14 spin-polarized electrons on Haldane's sphere at 2l = 30 with softened Coulomb repulsion

N = 14 spin-polarized electrons share the 31 orbitals of one Landau level on a sphere, a finite shell with l = 15. That is one flux quantum below the value 2l = (5/2) N − 4 of Jain's ν = 2/5 state. With n_m the number of pairs of angular momentum 2l − m (m odd), and Haldane's pseudopotentials V_m as coefficients,
H = 0.256 n₁ + 0.2149 n₃ + 0.1896 n₅ + 0.1724 n₇ + 0.16 n₉ + 0.1508 n₁₁ + 0.1436 n₁₃ + 0.138 n₁₅ + 0.1336 n₁₇ + 0.1301 n₁₉ + 0.1274 n₂₁ + 0.1253 n₂₃ + 0.1238 n₂₅ + 0.1228 n₂₇ + 0.1222 n₂₉.
These are the rounded values for 1/√(r² + 9) (in units of e²/εℓ) in the n = 0 Landau level, with r the chord in magnetic lengths ℓ and radius √15. There is no neutralizing background. Bound the ground-state energy E.

Bounds are rounded outwards (lower ones down, upper ones up), and the certificate's constant down. Gaps come from the printed numbers, and the shares of the excess are rounded to sum to 100%.

The 15 numbers n_m ≥ 0 sum to 91. Spread evenly over the pair states they give 15.705, the mean energy of all 2.6×10⁸ states. The occupations 1100000001111111100000000011110 of the L_z orbitals give E ≤ 15.354. An unrestricted determinant (0.6 s) gives E ≤ 15.320. Gaps to the best upper bound are given as shares of the 0.385 gained below that mean.

Minimizing ⟨H⟩ over mean n_m, under conditions that every state obeys, bounds E from below. The rank-k density multipole has the square G_k = 14 + 2 Σ R_k(m) n_m ≥ 0, where the 6j symbol in R_k(m) = 31(−1)^m{15 15 30−m; 15 15 k} makes it a polynomial in x = (30 − m)(31 − m)/480 − 1: R₁ = x, R₂ = (480 x² + x − 160)/319.
With G₁ alone, the minimum 14.366 has n₉ = 70 and n₁₁ = 21, where R₁ ≈ −0.038, −0.208 and G₁ = 0. Dually, with rounded multipliers, every V_m ≥ 0.1620 + 0.0539 R₁, and Σ R_k n_m ≥ −7, so E ≥ 91·0.1620 − 7·0.0539 ≥ 14.364.
With G₁ and G₂ alone, the minimum 14.968 has n₅ = 157/7, n₇ ≈ 46.55 and n₂₉ ≈ 22.02, where R₂ ≈ −0.312, −0.467, 0.988 and G₁ = G₂ = 0. Dually, again with rounded multipliers, every V_m ≥ 0.1713 + 0.0691 R₁ + 0.0199 R₂, so E ≥ 91·0.1713 − 7·0.0890 ≥ 14.965.
With G₁, …, G₃ alone, the minimum 15.167 has n₃ ≈ 12.18, n₅ ≈ 36.41, n₁₇ ≈ 37.04 and n₁₉ ≈ 5.38, where R₃ ≈ −0.388, −0.426, 0.337, 0.139 and G₁ = G₂ = G₃ = 0.
With G₁, …, G₄ alone, the minimum 15.199 has n₃ ≈ 21.55, n₅ ≈ 19.12, n₁₃ ≈ 24.10, n₁₅ ≈ 17.54 and n₂₉ ≈ 8.69, where R₄ ≈ −0.403, −0.042, −0.034, −0.286, 0.958 and G₁ = G₂ = G₃ = G₄ = 0.
Each row gives the bound, and the multipole that its minimum violates most, both from unrounded n_m.
conditions | E ≥ | gap | worst multipole | time
G_k, k ≤ 1 | 14.366 | 248% | G₂ = −74 | <1 ms
G_k, k ≤ 2 | 14.968 | 91% | G₃ = −69 | <1 ms
G_k, k ≤ 3 | 15.167 | 40% | G₄ = −34 | 1 ms
G_k, k ≤ 4 | 15.199 | 31% | G₁₁ = −15 | 1 ms
G_k, k ≤ 5 | 15.202 | 31% | G₁₅ = −23 | 2 ms
G_k, k ≤ 6 | 15.202 | 31% | G₁₅ = −23 | 2 ms
G_k, k ≤ 8 | 15.202 | 31% | G₁₅ = −23 | 4 ms
G_k, k ≤ 10 | 15.202 | 31% | G₁₅ = −23 | 5 ms
G_k, k ≤ 12 | 15.202 | 31% | G₁₅ = −16 | 7 ms
G_k, k ≤ 16 | 15.203 | 30% | G₂₆ = −0.57 | 10 ms
G_k, k ≤ 20 | 15.203 | 30% | G₂₆ = −0.57 | 30 ms
G_k, k ≤ 28 | 15.203 | 30% | all ≥ 0 | 40 ms
Onsager's choice, subtracting the potential's own multipole expansion, gives 15.189 (gap 34%).

A rounded certificate for the full linear program subtracts
0.03819 G₁ + 0.01505 G₂ + 0.00518 G₃ + 0.00144 G₄ + 0.00024 G₅ + 0.00003 G₁₁ + 0.00001 G₁₃ + 0.00003 G₁₄ + 0.00004 G₁₅ + 0.00002 G₂₆
from H, leaving the constant −0.84322 and pair energies ≥ 0.17632. So E ≥ 91·0.17632 − 0.84322 ≥ 15.201. The best trial state's excess of 0.119 over that sits, by unrounded values, in G₂ (31%), G₁ (29%), G₃ (19%), n₁ (10%) and G₄ (8%), with the other 3% in smaller terms. The unrounded certificate, which isn't printed, proves the stronger 15.203.

For cubic O, O†O + OO† has no three-body part, so it constrains the n_m too. Its positivity for O = a†a†a† (T1: 41 blocks up to 5×5, 80 ms) gives 15.214 (gap 28%). Adding O = a†a†a (T2: 45 blocks up to 15×15, 0.2 s) gives 15.232 (gap 23%). In all, 15.232 ≤ E ≤ 15.320, with the lower bound from the run with T2, whose own certificate isn't printed.

The mean n_m for m ≤ 19 at each optimum, and the structure factor from all the unrounded n_m (uncertified):
m | x | spread evenly | linear program | + T1, T2 | best trial
1 | 0.81 | 11.55 | 0 | 3.39 | 5.92
3 | 0.58 | 10.76 | 24.62 | 16.77 | 13.74
5 | 0.35 | 9.98 | 10.08 | 11.47 | 12.02
7 | 0.15 | 9.20 | 2.83 | 8.23 | 8.36
9 | −0.04 | 8.42 | 7.41 | 7.73 | 7.04
11 | −0.21 | 7.63 | 6.15 | 7.73 | 7.32
13 | −0.36 | 6.85 | 11.94 | 7.59 | 8.03
15 | −0.50 | 6.07 | 14.33 | 6.83 | 7.96
17 | −0.62 | 5.28 | 0.98 | 5.72 | 6.49
19 | −0.73 | 4.50 | 0 | 4.59 | 4.25
G_k/14 for k = 1, …, 12, linear program: 0, 0, 0, 0, 0, 2.37, 2.58, 0.52, 1.95, 0.02, 0, 0.53.
+ T1, T2: 0.00, 0.02, 0.10, 0.31, 0.86, 1.47, 1.35, 1.12, 0.85, 0.64, 0.49, 0.40.
Best trial: 0.06, 0.17, 0.31, 0.46, 0.58, 1.61, 0.73, 0.97, 0.71, 0.67, 0.59, 0.53.

Adding ⟨H⟩ ≤ 15.32 and extremizing each quantity proves that every ground state has 2.73 ≤ ⟨n₁⟩ ≤ 10.92, 3.05 ≤ ⟨n₃⟩ ≤ 20.37, 1.89 ≤ ⟨G₆⟩ ≤ 35.70 and G₁ ≤ 2.32. As L(L + 1) = 240 G₁, its angular momentum is L ≤ 23, out of a possible 119.